Coupled CH₃ and CD₃ tops in isopropyl formate

In isopropyl formate (SMILES CC(C)OC=O), with the dihedrals O–C–O–C near 0° and H–C–O–C near 35°, top 1 is a CH₃ on C and top 2 a CD₃ on C. Let φᵢ be top i's angle from the potential's minimum, right-handed about the bond that points out to it. With pᵢ = −i∂/∂φᵢ, yᵢ = 1 − cos 3φᵢ and sᵢ = sin 3φᵢ, the model on the torus is, in cm⁻¹,

H = 5.4p₁² + 2.71p₂² − 0.03p₁p₂ + 591y₁ + 591y₂ + 78y₁y₂ − 85s₁s₂.

The potential was fitted to MP2/def2-TZVP energies of relaxed structures (rms error 10 cm⁻¹), and the kinetic terms come from the moments of inertia; the rounded numbers define H. Each pᵢ is conserved modulo 3. Let E(σ₁,σ₂) be the lowest level with pᵢ ≡ σᵢ, and bound E(0,0), E(1,0), E(0,1), E(1,1) and E(1,−1) well enough to order them. All claims are about this model, not about experiment.

Bounds, including derived ones and the separated tops' levels, are rounded outwards (lower ones down, upper ones up), unless marked ≈. The percentage comes from the printed numbers.

First separate the tops, using −0.03p₁p₂ ≥ −0.015(p₁² + p₂²), 78y₁y₂ ≥ 0 and −85s₁s₂ ≥ −42.5(s₁² + s₂²). Then H ≥ h₁ + h₂, with h₁ = 5.385p₁² + 591y₁ − 42.5s₁² and h₂ = 2.695p₂² + 591y₂ − 42.5s₂². Plane waves with a bounded tail give their two lowest levels from below: h₁ has 109.018 and 323.124 for σ = 0, and 109.018 and 323.124 for σ = ±1; h₂ has 77.508 and 230.699 for σ = 0, and 77.508 and 230.699 for σ = ±1. The sum of the two tops' lowest levels bounds a sector's lowest level. The smaller sum with one top excited, β, bounds its next level.

In every sector the separable bound is 186.526, and β = 339.717.

Against the upper bound E(0,0) ≤ 200.245092 found below, this is 13.7 too low (6.8% of E(0,0), in 300 ms), whereas the product state closest to the last Ritz vector below gives E(0,0) ≤ 200.63, 0.38 higher. Switching on one coupling at a time (uncertified), −0.03p₁p₂ moves the level by −0.00037 and leaves a slack of 0.39; 78y₁y₂ moves the level by 0.56 and leaves a slack of 0.56; −85s₁s₂ moves the level by −0.41 and leaves a slack of 13.

In waves with pᵢ = σᵢ + 3kᵢ, the diagonal is the kinetic energy plus 1260, and the elements for a step in (p₁, p₂) are −334.5 for ±(3, 0), −334.5 for ±(0, 3), 40.75 for ±(3, 3) and −1.75 for ±(3, −3). Keep |kᵢ| ≤ M. The Ritz vector's mean and variance, evaluated exactly, go into Temple's inequality with β. In the table it first beats the separable bound at M = 4, where it is 200.722 − 485.21/(339.717 − 200.722) ≈ 197.23 for E(0,0). Differences between sectors are taken before the levels' bounds are rounded.

M | E(0,0) | E(1,0) − E(0,0) | E(0,1) − E(0,0) | E(1,1) − E(1,−1) | time
1 | no bound | no bound | no bound | no bound | –
2 | [34, 236] | [−210, 204] | [−205, 203] | [−218, 218] | 20 ms
3 | [176, 206] | [−32, 30] | [−31, 30] | [−34, 34] | 30 ms
4 | [197.2, 200.8] | [−3.8, 3.6] | [−4.1, 3.7] | [−4.5, 4.5] | 50 ms
5 | [200.00, 200.28] | [−0.29, 0.28] | [−0.36, 0.29] | [−0.39, 0.39] | 70 ms
6 | [200.232, 200.247] | [−0.014, 0.014] | [−0.021, 0.015] | [−0.022, 0.022] | 100 ms
7 | [200.24468, 200.24513] | [−0.00045, 0.00045] | [−0.0008, 0.0005] | [−0.0008, 0.0008] | 100 ms
8 | [200.245082, 200.245092] | [−0.4×10⁻⁵, 1.6×10⁻⁵] | [−1.9×10⁻⁵, 1.1×10⁻⁵] | [−2.0×10⁻⁵, 2.0×10⁻⁵] | 300 ms
9 | [200.245091, 200.245092] | [6.02×10⁻⁶, 6.31×10⁻⁶] | [−3.1×10⁻⁷, 1.6×10⁻⁷] | [−3.2×10⁻⁷, 3.2×10⁻⁷] | 200 ms
10 | [200.245091, 200.245092] | [6.1615×10⁻⁶, 6.1646×10⁻⁶] | [−2.1×10⁻⁹, 3.1×10⁻⁹] | [−3.7×10⁻⁹, 3.7×10⁻⁹] | 300 ms
11 | [200.245091, 200.245092] | [6.1630×10⁻⁶, 6.1631×10⁻⁶] | [1.445×10⁻⁹, 1.487×10⁻⁹] | [−3.1×10⁻¹¹, 3.1×10⁻¹¹] | 400 ms
12 | [200.245091, 200.245092] | [6.1630×10⁻⁶, 6.1631×10⁻⁶] | [1.4746×10⁻⁹, 1.4749×10⁻⁹] | [−1.9×10⁻¹³, 1.9×10⁻¹³] | 600 ms
13 | [200.245091, 200.245092] | [6.1630×10⁻⁶, 6.1631×10⁻⁶] | [1.4747×10⁻⁹, 1.4748×10⁻⁹] | [−9×10⁻¹⁶, 9×10⁻¹⁶] | 700 ms

The sign of E(1,0) − E(0,0) is fixed at M = 9, the sign of E(0,1) − E(0,0) is fixed at M = 11 and the sign of E(1,1) − E(1,−1) stays open. The splitting E(1,0) − E(0,0) is 184.76 to 184.77 kHz. For independent tops the splittings would add; here the mean of E(1,±1) departs from that by an amount in [−1.0×10⁻¹⁵, 1.3×10⁻¹⁵].

Gaps and ratios use the printed bounds unless stated. Intermediate decimals and uncertified values are each rounded from full precision. The conclusions use the row M = 13.